Sums of squares for the gap of a qubit chain with a matrix-product ground state

On an infinite chain with the states |0⟩, |1⟩, Ω has amplitudes ⋯A(s₁)A(s₂)⋯, where
A(0) = [[2,−2], [0,−2]]
A(1) = [[2,−2], [−1,3]]
In H = Σhᵢ, each h projects 3 adjacent sites on the kernel of their density matrix in Ω. Bound the bulk gap Δ.

All bounds are rounded outwards (lower ones down, upper ones up). The percentage width comes from the printed bounds, as does the percentage after “at least”, which is rounded down.

The entries of A(s₁)A(s₂)A(s₃) give the 3-site states that occur in Ω:
(1,1): 8|000⟩ + 8|001⟩ + 12|010⟩ + 22|011⟩ + 8|100⟩ + 8|101⟩ + 12|110⟩ + 22|111⟩
(1,2): −8|000⟩ − 8|001⟩ + 8|010⟩ − 42|011⟩ − 8|100⟩ − 8|101⟩ + 8|110⟩ − 42|111⟩
(2,1): −4|001⟩ + 4|010⟩ + 10|011⟩ − 4|100⟩ − 10|110⟩ − 21|111⟩
(2,2): −8|000⟩ + 12|001⟩ + 8|010⟩ − 22|011⟩ + 12|100⟩ − 8|101⟩ − 12|110⟩ + 43|111⟩
They span 4 of 8 dimensions. Products of length 2 span all 2×2 matrices and 3 sites have exactly 4 zero-energy states. So on any longer stretch those differ only by their end indices, and Ω is the infinite chain's only one. The range of h, split into the parts P that it does not mix, is the orthogonal complement, spanned by these orthogonal vectors (squared norms in brackets):
P₁: φ₁ = |000⟩ − |101⟩ (2); φ₂ = 17|000⟩ − 8|011⟩ + 17|101⟩ − 8|110⟩ (706)
P₂: φ₃ = |001⟩ − |100⟩ (2); φ₄ = 17|001⟩ − 8|010⟩ + 17|100⟩ − 8|111⟩ (706)

The transfer map E(X) = ΣA(s)XA(s)ᵀ is [[8,−8,−8,8], [−2,2,2,−2], [−2,2,2,−2], [1,−3,−3,13]] on X₁₁,X₁₂,X₂₁,X₂₂. From x²(x − 8)(x − 17) = 0 its top eigenvalue is λ = 17, with left eigenvector L = [[5,−7], [−7,17]] and right R = [[8,−2], [−2,5]]. The next in modulus is 8, so the correlation length is 1.33.

Upper bound. Superpose, with phases zˣ = e^(ikx), the states in which site x has B in place of A, where B(0) = 3e₂₂, B(1) = −4e₂₂ in matrix units eᵢⱼ. A term of H feels only the copies with B under it, and each φ contributes:
φ | N = ⟨φ|BAA + zABA + z²AAB⟩ | tr(N†LNR)/‖φ‖²
φ₁ | −6ze₁₁ + 30ze₁₂ + (8+9z)e₂₁ + (−12−15z−4z²)e₂₂ | 143321/2 + 63360 cos k + 5168 cos 2k
φ₂ | 166ze₁₁ + (−166z−80z²)e₁₂ + (−80−89z)e₂₁ + (220+279z+20z²)e₂₂ | 35154.2 + 35049.5 cos k + 3212.46 cos 2k
φ₃ | 6ze₁₁ − 30ze₁₂ + (6+6z)e₂₁ + (−2−4z²)e₂₂ | 15388 − 5220 cos k + 1496 cos 2k
φ₄ | 166ze₁₁ + (−166z−80z²)e₁₂ + (−10+6z)e₂₁ + (−130−196z+20z²)e₂₂ | 5711.35 + 2580.68 cos k − 1606.23 cos 2k
The sum 127914 + 95770 cos k + 8270 cos 2k, over λ³tr(LR) = 751689, is the energy per site: 0.3086 at k = 0. Less their component −196/289 along Ω, copies 0,1,2,3 sites apart overlap by 0.357, 0.249, 0.125, 0.0587, and the Fourier sum of all overlaps is the squared norm per site, 1.327. So Δ ≤ 0.233. The single mode Σₓe^(ikx)(Oₓ − ⟨O⟩)Ω with O = |0⟩⟨1| and k = 0 gives 0.256. Optimizing B on 1, 2, 3, 4, 5, 6 sites (4, 8, 16, 32, 64, 128 parameters, 0.06 s) gives Δ ≤ 0.229462, 0.229462, 0.229462, 0.229462, 0.229462, 0.229462 at k = 0.

A short certificate, checked exactly, is M = 0.5{h₁,h₂} + 0.5{h₂,h₃} + {h₁,h₃} + 0.2h₁ + 0.4h₂ + 0.18h₃ ≥ 0, with h² = h. The anticommutators have total weight 1 at each distance up to 2, as in H², and farther terms commute and have products ≥ 0. So the translates of M add up to at most H² − 0.22H, and Δ ≥ 0.22.

Lower bounds. Let εₘ be the least nonzero level of m consecutive terms with open ends. Terms more than 2 apart commute, so their products are ≥ 0, and ‖h‖ ≤ 1. Squaring the block and adding its translates, as Knabe did, then gives Δ ≥ (mεₘ − 2²)/(m − 2), which no length below makes positive. More flexibly, a semidefinite program makes Σᵢⱼhᵢhⱼ/(m − |i − j|) − γΣhᵢ/m + Y⊗1 − 1⊗Y ≥ 0 on the block, where Y acts on the excited states of m − 1 terms, within each class of strings that they connect. Over all translates Y cancels and only distant products are missing, so H² ≥ γH and Δ ≥ γ.
m | largest matrix | εₘ ≥ | unknowns in Y | γ | seconds
3 | 16 | 0.4551 | 42 | 0.229461 | 0.01
4 | 32 | 0.3766 | – | not run | <0.01
5 | 64 | 0.3326 | – | not run | <0.01
6 | 128 | 0.3057 | – | not run | 0.01
7 | 256 | 0.2881 | – | not run | 0.05
8 | 512 | 0.2759 | – | not run | 0.3

What mattered at m = 3. Each version of that inequality is limited by a worst block state (uncertified), whose products at distance 0, 1, … add up to about the best γ, in units of its energy. With Y = 0 it has 25, 50, 25% of its energy on successive terms (averaged over degenerate states), whereas Y forces equal shares.
version | % of its energy in the leading parts of h | products by distance | γ
Y = 0 | P₁: 70, P₂: 30 | 1.000, −0.817, ≈0 | 0.182
full | P₁: 89, P₂: 11 | 1.000, −0.771, ≈0 | 0.229461
The best trial state puts 89, 11% of its energy in P₁, P₂.

So 0.229461 ≤ Δ ≤ 0.229462, a width of under 0.001% of the upper bound. The level ε₈ exceeds Δ by at least 20%. A ring of 14 sites has gap 0.229462 (uncertified).